Quantum Max Cut on a graph with 6 vertices and 8 edges, with weights

On 6 qubits, hᵢⱼ = (1 − SWAPᵢⱼ)/2 projects on a singlet. Bound the top eigenvalue λ of Σ w hᵢⱼ over the 8 edges:
w = 3 on 2–5
w = 2 on 2–4, 3–4, 4–6
w = 1 on 1–2, 2–3, 4–5, 5–6

Bounds are rounded outwards (lower ones down, upper ones up). Percentages come from the printed bounds, and the share of λ that the matching achieves is rounded down.

Any state's score bounds λ from below. A maximum cut, {1,4,5} | {2,3,6}, misses 2–3, 4–5, and scores 11/2 as a product state. Singlets on the matching 2–5, 3–4 leave 1/4 on the other edges, and score 5 + 8/4 = 7.

From above, a star of d edges has Σh ≤ (d+1)/2, so the positive parts of 2⟨h⟩ − 1 form a fractional matching. Its dual, yᵢ + yⱼ ≥ w with y = 2 on {4,5} and 1 on {2} (0 elsewhere), gives λ ≤ (13 + 5)/2 = 9.

Squares of Hermitian operators are nonnegative, and expand by h² = h and {hᵢⱼ, hᵢₖ} = (hᵢⱼ + hᵢₖ − hⱼₖ)/2.
  (9 − 3h₁₂ − 2(h₂₃ + h₂₄) − 6h₂₅)² = 81 − 30h₁₂ − 21(h₂₃ + h₂₄) − 51h₂₅ − 3(h₁₃ + h₁₄) − 9h₁₅ − 2h₃₄ − 6(h₃₅ + h₄₅), weight 25
  (9 − 2h₂₄ − 6h₃₄ − 5h₄₆)² = 81 − 21h₂₄ − 51h₃₄ − 45h₄₆ − 6h₂₃ − 5h₂₆ − 15h₃₆, weight 11
  (10 − 3h₂₄ − 6(h₃₄ + h₄₆))² = 100 − 33h₂₄ − 57(h₃₄ + h₄₆) − 9(h₂₃ + h₂₆) − 18h₃₆, weight 15
  (8 − 6h₂₅ − 3h₄₅ − 4h₅₆)² = 64 − 39h₂₅ − 24h₄₅ − 30h₅₆ − 9h₂₄ − 12h₂₆ − 6h₄₆, weight 25
  (3 − 2(h₂₃ + h₂₄ + h₃₄))² = 9 − 6(h₂₃ + h₂₄ + h₃₄), weight 4
The weighted sum is ≥ 0, with constant 25×81 + 11×81 + 15×100 + 25×64 + 4×9 = 6052. Dropping non-edges, each coefficient of −h should reach 750w:
  1–2: 25×30 = 750
  2–3: 25×21 + 11×6 + 15×9 + 4×6 = 750
  2–4: 25×21 + 11×21 + 15×33 + 25×9 + 4×6 = 1500
  2–5: 25×51 + 25×39 = 2250
  3–4: 25×2 + 11×51 + 15×57 + 4×6 = 1490, short by 10
  4–5: 25×6 + 25×24 = 750
  4–6: 11×45 + 15×57 + 25×6 = 1500
  5–6: 25×30 = 750
Since h ≤ 1, λ ≤ (6052 + 10)/750 < 8.0827.

Diagonalization certifies 7.76601 ≤ λ ≤ 7.76602. Measured from the lower end, the stars are 16% off and these squares 4.1%. At level k of a hierarchy, a semidefinite program finds the best sum of squares of degree-k polynomials in Paulis or swaps:
  Pauli level 1 (15 moments): λ ≤ 10.0147, 29% off
  swap level 1 (60 moments): λ ≤ 7.7772, 0.14% off
  Pauli level 2 (60 moments): λ ≤ 7.76602, <0.001% off
  swap level 2 (75 moments, 0.2 s): λ ≤ 7.76602, <0.001% off

Uncertified ⟨h⟩ at swap level 1 (in brackets, the top eigenstate): 0.49 (0.48) on 1–2, 0.18 (0.14) on 2–3, 0.42 (0.42) on 2–4, 0.91 (0.91) on 2–5, 0.73 (0.77) on 3–4, 0.12 (0.12) on 4–5, 0.72 (0.69) on 4–6, 0.53 (0.54) on 5–6. The relaxation puts 4.013 on the 10 pairs within {1,2,4,5,6}, where a total spin ≥ 1/2 allows (5 − 1)(5 + 3)/8 = 4. That constraint alone gives 7.7763, closing 8% of the gap.

Total spin 3 scores 0. For each lower total spin S, the top eigenvalue, and its bound from swap level 1 with ⟨hS²⟩ = S(S+1)⟨h⟩ imposed:
  S = 2, irrep [5,1], dimension 6 − 1 = 5: 5.009; bound 5.009
  S = 1, irrep [4,2], dimension 15 − 6 = 9: 7.680; bound 7.689
  S = 0, irrep [3,3], dimension 20 − 15 = 5: x/2 ≈ 7.766, where x⁴ − 42x³ + 636x² − 4104x + 9488 = 0; bound 7.767
Only S = 0 has a bound reaching λ.

By the printed squares alone, the matching achieves 7/8.0827 ≥ 86.6% of λ.